Spectral gap of a quantum graph with 14 vertices and 20 wires

The wires are AC, AI, CG, FH, HI, IJ, IK of length 1; AB, AD, AK, BE, CE, DF, EK, FG, FJ, GH, JN of length 2; BL, DM of length 3. The Hamiltonian is −d²/dx², with ψ continuous and outgoing slopes that add up to zero at each vertex, so λ₁ = 0. Bound the gap λ₂. Then enclose the next levels.

Bounds are rounded outwards (lower ones down, upper ones up). Percentages and ratios come from the printed bounds.

Cutting BL, DM or JN disconnects the graph, so rearrangement compares it only with an interval of the same length 35 (Nicaise): λ₂ ≥ π²/1225 ≥ 0.00805.

From above, take ψ linear on each wire, with A = 0, B = 6, C = 0, D = −4, E = 3, F = −3, G = −1, H = −2, I = −1, J = −2, K = 1, L = 12, M = −8, N = −3.

wire | ℓ | ∫ψ′² | ∫ψ | ∫ψ²
AB | 2 | 18 | 6 | 24
AC | 1 | 0 | 0 | 0
AD | 2 | 8 | −4 | 32/3
AI | 1 | 1 | −1/2 | 1/3
AK | 2 | 1/2 | 1 | 2/3
BE | 2 | 9/2 | 9 | 42
BL | 3 | 12 | 27 | 252
CE | 2 | 9/2 | 3 | 6
CG | 1 | 1 | −1/2 | 1/3
DF | 2 | 1/2 | −7 | 74/3
DM | 3 | 16/3 | −18 | 112
EK | 2 | 2 | 4 | 26/3
FG | 2 | 2 | −4 | 26/3
FH | 1 | 1 | −5/2 | 19/3
FJ | 2 | 1/2 | −5 | 38/3
GH | 2 | 1/2 | −3 | 14/3
HI | 1 | 1 | −3/2 | 7/3
IJ | 1 | 1 | −3/2 | 7/3
IK | 1 | 4 | 0 | 1/3
JN | 2 | 1/2 | −5 | 38/3
all | 35 | 407/6 | −5/2 | 1594/3

With its mean removed, λ₂ ≤ (407/6)/(1594/3 − (−5/2)²/35) = 5698/44617 ≤ 0.1278.

On all such functions, ∫ψ′² − 0.123∫ψ² has the diagonal (3.172, 1.046, 2.336, 1.046, 1.254, 2.213, 1.795, 2.336, 3.836, 1.795, 1.795, 0.2103, 0.2103, 0.418) and the off-diagonals −1.0205 for ℓ = 1, −0.541 for ℓ = 2 and −0.3948 for ℓ = 3. Of its pivots 3.17, 0.954, 1.98, 0.927, 0.726, 1.89, 0.886, 0.909, 0.701, −3.82, 5.42, 0.082, 0.022, 0.071, one is negative, so these functions' gap exceeds 0.123. The rest of a general ψ vanishes at the vertices, adds its energy without a cross term, and costs at least π²/9. By Cauchy–Schwarz, 1/λ₂ ≤ 1/0.123 + 9/π², so λ₂ ≥ 0.1105. Dividing the wires into equal elements, the same two arguments give:

length | nodes | lower | upper | width/upper | time
1 | 29 | 0.1152 | 0.1167 | 1.3% | 2 ms
1/2 | 64 | 0.11542 | 0.11577 | 0.30% | 3 ms
1/4 | 134 | 0.115470 | 0.115555 | 0.074% | 10 ms
1/8 | 274 | 0.115481 | 0.115503 | 0.019% | 50 ms

On a wire of length ℓ, a solution of energy k² is fixed by its end values, which allows an exact count. The number of levels below k² is Σ⌊kℓ/π⌋ plus the number of negative Gaussian pivots of the vertex matrix with diagonal Σ cot kℓ and off-diagonals −1/sin kℓ.

Here every kℓ is below π, so only the pivots count.

k | pivots, A to N | count
0.33983 | 9.37, 2.82, 5.84, 2.74, 2.17, 5.60, 2.66, 2.79, 2.62, −7.16, 18.0, 0.243, 0.043, 0.00020 | 1
0.33984 | 9.37, 2.82, 5.84, 2.74, 2.17, 5.60, 2.66, 2.79, 2.62, −7.17, 18.0, 0.243, 0.043, −0.0018 | 2

The count alone gives 0.1154844 ≤ λ₂ ≤ 0.1154913, and its lower bound is 14 times the first one.

The same count encloses the next levels, here beside Friedlander's lower bound (nπ/70)² and the levels ((n − 1)π/35)² of an interval, which are no bound in general.

n | Friedlander | interval | lower | upper
3 | 0.0181 | 0.0322 | 0.1659 | 0.1660
4 | 0.0322 | 0.0725 | 0.2950 | 0.2951
5 | 0.0503 | 0.129 | 0.3965 | 0.3966
6 | 0.0725 | 0.201 | 0.6380 | 0.6381
7 | 0.0986 | 0.290 | 0.7508 | 0.7509
8 | 0.128 | 0.395 | 0.8504 | 0.8505
9 | 0.163 | 0.516 | 0.9149 | 0.9150
10 | 0.201 | 0.653 | 1.312 | 1.313
11 | 0.243 | 0.806 | 1.496 | 1.497
12 | 0.290 | 0.975 | 1.907 | 1.908